A particle on a graph of six sites and ten bonds with one lead

A particle hops with amplitude −1 along the bonds 1–2, 1–3, 2–3, 2–4, 2–5, 3–4, 3–5, 4–5, 4–6, 5–6, and along semi-infinite chains: one at site 3. The graph's sites have energies ε, and the chains' sites 0. Is the bottom of the spectrum, E₀, a bound state below the band edge −2?
  (a) ε = (0, 0, 0, 0, 0, 0)
  (b) ε = (1, 1, 1, 2, 3, 0)
  (c) ε = (1, 3, 2, 1, 1, 2)
  (d) ε = (0, 0, 1, 2, 0, 1)

Bounds are rounded outwards (lower ones down, upper ones up). Percentages come from the rounded numbers as printed.

(a) No hopping is positive, so for any positive ψ, H minus the ratios Hψ/ψ is a sum of squares. The least ratio is therefore a lower bound, even if ψ is not normalizable. Let ψ change by a factor x with each step out along a chain, where the ratio is then −x − 1/x. With x = 3/10 and ψ = (8, 14, 15, 14, 14, 8), Hψ on the graph is
  −14 − 15 = −29, −8 − 15 − 14 − 14 = −51, −8 − 14 − 14 − 14 − 9/2 = −109/2, −14 − 15 − 14 − 8 = −51, −14 − 15 − 14 − 8 = −51, −14 − 14 = −28
The least ratio is −51/14 there and −109/30 outside, so E₀ ≥ −51/14 ≥ −3.6429.

For an upper bound, take x = 1/3 and ψ = (4, 7, 7, 7, 7, 4). A chain at site i has the amplitudes ψᵢx, ψᵢx², …, which add ψᵢ²x²/(1 − x²) to the squared norm and −2ψᵢ²x/(1 − x²) to the energy. Over the chains Σψᵢ² = 49, so ⟨H⟩ = [−2(28 + 28 + 49 + 49 + 49 + 49 + 49 + 49 + 28 + 28) − 49·(3/4)]/[228 + 49·(1/8)] = −6790/1873 ≤ −3.6252. As that is below −2, the particle binds.

Hence −3.6429 ≤ E₀ ≤ −3.6252, a gap of 1.1% of the trial state's binding energy (3.6252 − 2 = 1.6252). Numerically (uncertified) E₀ ≈ −3.6301, so the lower bound has 72% of the slack.

(b) With x = 3/5 and ψ = (17, 26, 30, 21, 18, 17), Hψ is
  17 − 26 − 30 = −39, 26 − 17 − 30 − 21 − 18 = −60, 30 − 17 − 26 − 21 − 18 − 18 = −70, 42 − 26 − 30 − 18 − 17 = −49, 54 − 26 − 30 − 21 − 17 = −40, −21 − 18 = −39
The least ratio is −7/3 there and −34/15 outside, so E₀ ≥ −7/3 ≥ −2.3334.

For an upper bound, take x = 3/5 and ψ = (4, 6, 7, 5, 4, 4). Over the chains Σψᵢ² = 49, so ⟨H⟩ = [−2(24 + 28 + 42 + 30 + 24 + 35 + 28 + 20 + 20 + 16) + 16 + 36 + 49 + 50 + 48 − 49·(15/8)]/[158 + 49·(9/16)] = −6830/2969 ≤ −2.3004. As that is below −2, the particle binds.

Hence −2.3334 ≤ E₀ ≤ −2.3004, a gap of 11% of the trial state's binding energy (2.3004 − 2 = 0.3004). Numerically E₀ ≈ −2.3017, so the lower bound has 96% of the slack.

(c) With x = 3/4 and ψ = (12, 15, 21, 22, 22, 11), Hψ is
  12 − 15 − 21 = −24, 45 − 12 − 21 − 22 − 22 = −32, 42 − 12 − 15 − 22 − 22 − 63/4 = −179/4, 22 − 15 − 21 − 22 − 11 = −47, 22 − 15 − 21 − 22 − 11 = −47, 22 − 22 − 22 = −22
The least ratio is −47/22 there and −25/12 outside, so E₀ ≥ −47/22 ≥ −2.1364.

For an upper bound, take x = 5/7 and ψ = (3, 4, 6, 6, 6, 3). Over the chains Σψᵢ² = 36, so ⟨H⟩ = [−2(12 + 18 + 24 + 24 + 24 + 36 + 36 + 36 + 18 + 18) + 9 + 48 + 72 + 36 + 36 + 18 − 36·(35/12)]/[142 + 36·(25/24)] = −756/359 ≤ −2.1058. As that is below −2, the particle binds.

Hence −2.1364 ≤ E₀ ≤ −2.1058, a gap of 29% of the trial state's binding energy (2.1058 − 2 = 0.1058). Numerically E₀ ≈ −2.1092, so the lower bound has 89% of the slack.

(d) With x = 3/8 and ψ = (14, 23, 20, 15, 22, 10), Hψ is
  −23 − 20 = −43, −14 − 20 − 15 − 22 = −71, 20 − 14 − 23 − 15 − 22 − 15/2 = −123/2, 30 − 23 − 20 − 22 − 10 = −45, −23 − 20 − 15 − 10 = −68, 10 − 15 − 22 = −27
The least ratio is −34/11 there and −73/24 outside, so E₀ ≥ −34/11 ≥ −3.0910.

For an upper bound, take x = 3/8 and ψ = (5, 8, 7, 5, 8, 3). Over the chains Σψᵢ² = 49, so ⟨H⟩ = [−2(40 + 35 + 56 + 40 + 64 + 35 + 56 + 40 + 15 + 24) + 49 + 50 + 9 − 49·(48/55)]/[236 + 49·(9/55)] ≤ −3.0520. As that is below −2, the particle binds.

Hence −3.0910 ≤ E₀ ≤ −3.0520, a gap of 3.7% of the trial state's binding energy (3.052 − 2 = 1.052). Numerically E₀ ≈ −3.0553, so the lower bound has 92% of the slack.